Which solvable potential comes closest to the Cornell potential for bottom–charm mesons?

In the continuum in three dimensions, H = −0.4∇² + V(r), in GeV and GeV⁻¹, for a reduced mass of 1.25, with V(r) = −0.4/r + 0.15r. With n radial nodes, bound the levels (n = 0, ℓ = 0), (n = 0, ℓ = 1), (n = 0, ℓ = 2) and (n = 1, ℓ = 1) by pointwise comparison with solvable potentials. Errors, in brackets, are relative to the kinetic energy.

Bounds are rounded outwards (lower ones down, upper ones up). Errors and the gap come from the printed numbers.

Let U be V plus the centrifugal term. If U − W ≥ c everywhere, min–max puts each level above c plus W's level, and U − W ≤ c puts it below. Each c is proved in interval arithmetic, for rounded parameters. Only some of the forms tried are listed. On each side the last is the best, leaving aside any that barely improves on a simpler one. Errors are measured from the middle of the node count's interval.

For n = 0, ℓ = 0, U = −0.4/r + 0.15r, and a validated node count gives 0.2013 < E < 0.2014, with a kinetic energy near 0.291.
- The Coulomb form, W = 0.4[s(s − 1)/r² − b/r], has the level 0.4[−b²/(2n + 2s)²]. With s = 1 and b = 1.59: W = −0.636/r and U − W ≥ 0.3762, tightest at r ≈ 1.3. Adding 0.4[−(1.59/2)²] ≈ −0.2528 gives E ≥ 0.123 (27%).
- The Pöschl–Teller form, W = 0.4[α²s(s − 1)/sinh²(αr) − α²b(b + 1) sech²(αr)], has the level 0.4[−α²(b − s − 2n)²] if b > s + 2n. With α = 0.7, s = 0.76 and b = 1.65: W = −0.0357504/sinh²(0.7r) − 0.85701 sech²(0.7r) and U − W ≥ 0.295, tightest at r ≈ 0.38 and 2.0. Adding 0.4[−(0.7·0.89)²] ≈ −0.1553 gives E ≥ 0.139 (21%).
- From below, the search found no gain from moving s away from 1 in the Coulomb form.
- The oscillator form, W = 0.4[s(s − 1)/r² + b²r²], has the level 0.4[b(4n + 2s + 1)]. With s = 1 and b = 0.416: W = 0.0692224r² and U − W ≤ −0.1754, tightest at r ≈ 1.9. Adding 0.4[0.416·3] ≈ 0.4992 gives E ≤ 0.324 (42%).
- The trigonometric Rosen–Morse form, W = 0.4[s(s − 1)α²/sin²(αr) − bα cot(αr)], has the level 0.4[−b²/(2n + 2s)² + α²(n + s)²] inside a wall at π/α. With α = 0.65, s = 1.07 and b = 1.34: W = 0.0126581/sin²(0.65r) − 0.3484 cot(0.65r) and U − W ≤ 0.1849, tightest at r ≈ 0.51 and 2.3. Adding 0.4[0.6955² − (1.34/2.14)²] ≈ 0.0367 gives E ≤ 0.222 (7.1%).
- From above, the search found no gain from moving s away from 1 in the oscillator form.
The gap is 29%. This is how far the two best curves lie from U:
r | 0.37 | 0.82 | 1.5 | 2.5 | 3.6
probability inside r | 2% | 15% | 49% | 85% | 98%
Pöschl–Teller, below | 0.003 | 0.064 | 0.019 | 0.022 | 0.157
trigonometric Rosen–Morse, above | 0.013 | 0.008 | 0.009 | 0.001 | 0.118

For n = 0, ℓ = 1, U = −0.4/r + 0.15r + 0.8/r², and a validated node count gives 0.54186 < E < 0.54187, with a kinetic energy near 0.292.
- Coulomb, with s = 2 and b = 3.26: W = 0.8/r² − 1.304/r and U − W ≥ 0.7364, tightest at r ≈ 2.5. Adding 0.4[−(3.26/4)²] ≈ −0.2657 gives E ≥ 0.470 (25%).
- Pöschl–Teller, with α = 0.24, s = 1.71 and b = 5.98: W = 0.027972864/sinh²(0.24r) − 0.961698816 sech²(0.24r) and U − W ≥ 0.95389, tightest at r ≈ 1.5 and 3.5. Adding 0.4[−(0.24·4.27)²] ≈ −0.42009 gives E ≥ 0.5338 (2.8%).
- Oscillator, with s = 2 and b = 0.289: W = 0.8/r² + 0.0334084r² and U − W ≤ 0.0162, tightest at r ≈ 2.9. Adding 0.4[0.289·5] ≈ 0.5780 gives E ≤ 0.595 (18%).
- Trigonometric Rosen–Morse, with α = 0.37, s = 2.37 and b = 3.1: W = 0.177800244/sin²(0.37r) − 0.4588 cot(0.37r) and U − W ≤ 0.41399, tightest at r ≈ 1.6 and 3.6. Adding 0.4[0.8769² − (3.1/4.74)²] ≈ 0.13649 gives E ≤ 0.5505 (3.0%).

For n = 0, ℓ = 2, U = −0.4/r + 0.15r + 2.4/r², and a validated node count gives 0.76780 < E < 0.76781, with a kinetic energy near 0.336.
- Coulomb, with s = 3 and b = 5.28: W = 2.4/r² − 2.112/r and U − W ≥ 1.0135, tightest at r ≈ 3.4. Adding 0.4[−(5.28/6)²] ≈ −0.3098 gives E ≥ 0.703 (19%).
- Pöschl–Teller, with α = 0.15, s = 2.64 and b = 11.8: W = 0.0389664/sinh²(0.15r) − 1.35936 sech²(0.15r) and U − W ≥ 1.51931, tightest at r ≈ 2.5 and 5.0. Adding 0.4[−(0.15·9.16)²] ≈ −0.75515 gives E ≥ 0.7641 (1.1%).
- Oscillator, with s = 3 and b = 0.242: W = 2.4/r² + 0.0234256r² and U − W ≤ 0.1265, tightest at r ≈ 3.8. Adding 0.4[0.242·7] ≈ 0.6776 gives E ≤ 0.805 (11%).
- Trigonometric Rosen–Morse, with α = 0.27, s = 3.69 and b = 5.46: W = 0.289445076/sin²(0.27r) − 0.58968 cot(0.27r) and U − W ≤ 0.59464, tightest at r ≈ 2.5 and 4.8. Adding 0.4[0.9963² − (5.46/7.38)²] ≈ 0.17810 gives E ≤ 0.7728 (1.5%).

For n = 1, ℓ = 1, U = −0.4/r + 0.15r + 0.8/r², and a validated node count gives 0.8927 < E < 0.8928, with a kinetic energy near 0.383.
- Coulomb, with s = 2 and b = 5.31: W = 0.8/r² − 2.124/r and U − W ≥ 1.017, tightest at r ≈ 3.4. Adding 0.4[−(5.31/6)²] ≈ −0.3133 gives E ≥ 0.703 (50%).
- Pöschl–Teller, with α = 0.18, s = 1.7 and b = 9.57: W = 0.0154224/sinh²(0.18r) − 1.310967504 sech²(0.18r) and U − W ≥ 1.3252, tightest at r ≈ 1.4 and 5.2. Adding 0.4[−(0.18·5.87)²] ≈ −0.4466 gives E ≥ 0.878 (3.9%).
- Oscillator, with s = 2 and b = 0.214: W = 0.8/r² + 0.0183184r² and U − W ≤ 0.2155, tightest at r ≈ 4.6. Adding 0.4[0.214·9] ≈ 0.7704 gives E ≤ 0.986 (24%).
- Trigonometric Rosen–Morse, with α = 0.3, s = 2.55 and b = 4.16: W = 0.14229/sin²(0.3r) − 0.4992 cot(0.3r) and U − W ≤ 0.5962, tightest at r ≈ 1.5 and 5.4. Adding 0.4[1.065² − (4.16/7.1)²] ≈ 0.3164 gives E ≤ 0.913 (5.3%).

By these comparisons, the step from (n = 0, ℓ = 2) up to (n = 1, ℓ = 1) is between 0.105 and 0.149, which proves their order.